Enclosing the natural occupation numbers of 5,6-dihydroxyindole

5,6-Dihydroxyindole, C₈H₇NO₂, has the SMILES Oc1cc2cc[nH]c2cc1O, whose order numbers its heavy atoms. It is held planar, with these (y, z) in Å: O1 (1.23, −2.90), C2 (0.65, −1.64), C3 (1.36, −0.45), C4 (0.65, 0.76), C5 (1.02, 2.15), C6 (−0.14, 2.88), N7 (−1.22, 2.02), C8 (−0.77, 0.72), C9 (−1.49, −0.48), C10 (−0.77, −1.66), O11 (−1.42, −2.87), H on O1 (2.20, −2.81), H on O11 (−0.73, −3.56). The other hydrogens lie on the outer bisectors, with C–H = 1.09 Å and N–H = 1.01 Å. Ĥ is the Coulomb Hamiltonian of 8 of its 14 valence π electrons (70 electrons in all are frozen) in 8 orbitals: π₄² π₅² π₆² π₇² of Hartree–Fock (RHF) in 6-31G, and the 4 virtual π combinations closest to the STO-3G space. Its rounded integrals define a finite-basis problem, not the continuum one. Energies are in mEh, with totals counted from E(RHF) = −510.976 Eh. The Fock levels are π₄ −441 (21% on C3), π₅ −383 (26% on C5), π₆ −296 (20% on C2), π₇ −274 (21% on C6), π₈ 200 (25% on C3), π₉ 249, π₁₀ 332 (33% on C5) and π₁₁ 467 (22% on C4). Percentages are uncertified weights of orbitals on atoms and, below, of vectors in excitations i → a of the RHF determinant (only the largest are listed).

ψ is the lowest of 1764 ¹A′ states (in Cs), and n₁ ≥ … ≥ n₈ are the eigenvalues of its spin-summed one-electron density matrix. Given sharp floors L under its energy and β under the next level, bound them from the energies E and occupations of trial states φ: Ritz vectors in the Hartree–Fock determinant's Krylov spaces. Bounds are rounded outwards. Widths are taken from the printed bounds; other table entries, intermediate steps and diagnostics use unrounded values.

As an exception, sums of occupations come from their rounded bounds. The margin (±) from Weyl's inequality is rounded up.

The second ¹A′ level (29% π₆ → π₈), rounded down, is β = 164. A verified Cholesky factorization of Ĥ − β plus a rank-one term proves that only ψ lies below it (this step needs the whole matrix, and is not timed below). A converged Temple bound gives L ≈ −70.877. By Eckart, the angle between φ and ψ has sin²θ ≤ (E − L)/(β − L). Half of any orbital's occupation is a probability, sin²α, and no measurement separates two states by more than their angle, so α moves by at most θ. By min–max this holds for each n_k.

Krylov 4 lies 0.49836 above L, so θ ≤ arcsin √(0.49836/234.877) ≈ 0.04608. Its n₅ = 0.0709 has α = 0.1894, so ψ's lies between 2 sin²(0.1894 − θ) and 2 sin²(0.1894 + θ), in [0.040, 0.109]. Its n₄ = 1.9309 has α = 1.3839, so ψ's lies between 2 sin²(1.3839 − θ) and 2 sin²(1.3839 + θ), in [1.893, 1.961]. Weyl's inequality with the trace distance gives only n₅ = 0.0709 ± 0.0922, which does not even prove it positive. The last column divides by the uncertified true n₅ = 0.0753.
φ | dimension | ms to find φ | E − L | θ ≤ | true θ (uncertified) | n₄ of φ | of ψ | n₅ of φ | of ψ | width/n₅
RHF | 1 | <0.1 | 70.9 | 0.582 | 0.31 | 2 | [1.396, 2] | 0 | [0, 0.604] | 8.0
Krylov 2 | 2 | 5 | 9.76 | 0.206 | 0.12 | 1.9590 | [1.766, 2] | 0.0395 | [0, 0.231] | 3.1
Krylov 4 | 4 | 10 | 0.498 | 0.0461 | 0.026 | 1.9309 | [1.893, 1.961] | 0.0709 | [0.040, 0.109] | 0.92
Krylov 6 | 6 | 14 | 0.0337 | 0.0120 | 0.0073 | 1.9269 | [1.917, 1.936] | 0.0749 | [0.066, 0.085] | 0.25
Krylov 8 | 8 | 18 | 0.00341 | 0.00381 | 0.0025 | 1.9265 | [1.9235, 1.9293] | 0.0752 | [0.0722, 0.0781] | 0.078

With Krylov 8's θ ≤ 0.00381:
occupation | φ's natural orbital | in φ | α | in ψ
n₁ | 95% π₄ | 1.9794 | 1.4692 | [1.9778, 1.9810]
n₂ | 87% π₅ | 1.9601 | 1.4290 | [1.9578, 1.9622]
n₃ | 56% π₆ | 1.9397 | 1.3963 | [1.9370, 1.9424]
n₄ | 63% π₇ | 1.9265 | 1.3778 | [1.9235, 1.9293]
n₅ | 100% π₈ | 0.0752 | 0.1951 | [0.0722, 0.0781]
n₆ | 98% π₉ | 0.0559 | 0.1680 | [0.0534, 0.0585]
n₇ | 99% π₁₀ | 0.0427 | 0.1467 | [0.0405, 0.0450]
n₈ | 100% π₁₁ | 0.0205 | 0.1014 | [0.0189, 0.0221]

The weak occupations, from n₅ on, add up to [0.185, 0.204], while 8 less the others gives [0.185, 0.204]. Between 0.02 and 1.98, a common rule for choosing active orbitals, lie n₂ to n₇, and n₁ and n₈ remain undecided. Lowering L by 0.1 would widen n₅ to [0.060, 0.092], by 1 to [0.033, 0.133] and by 10 to [0, 0.302].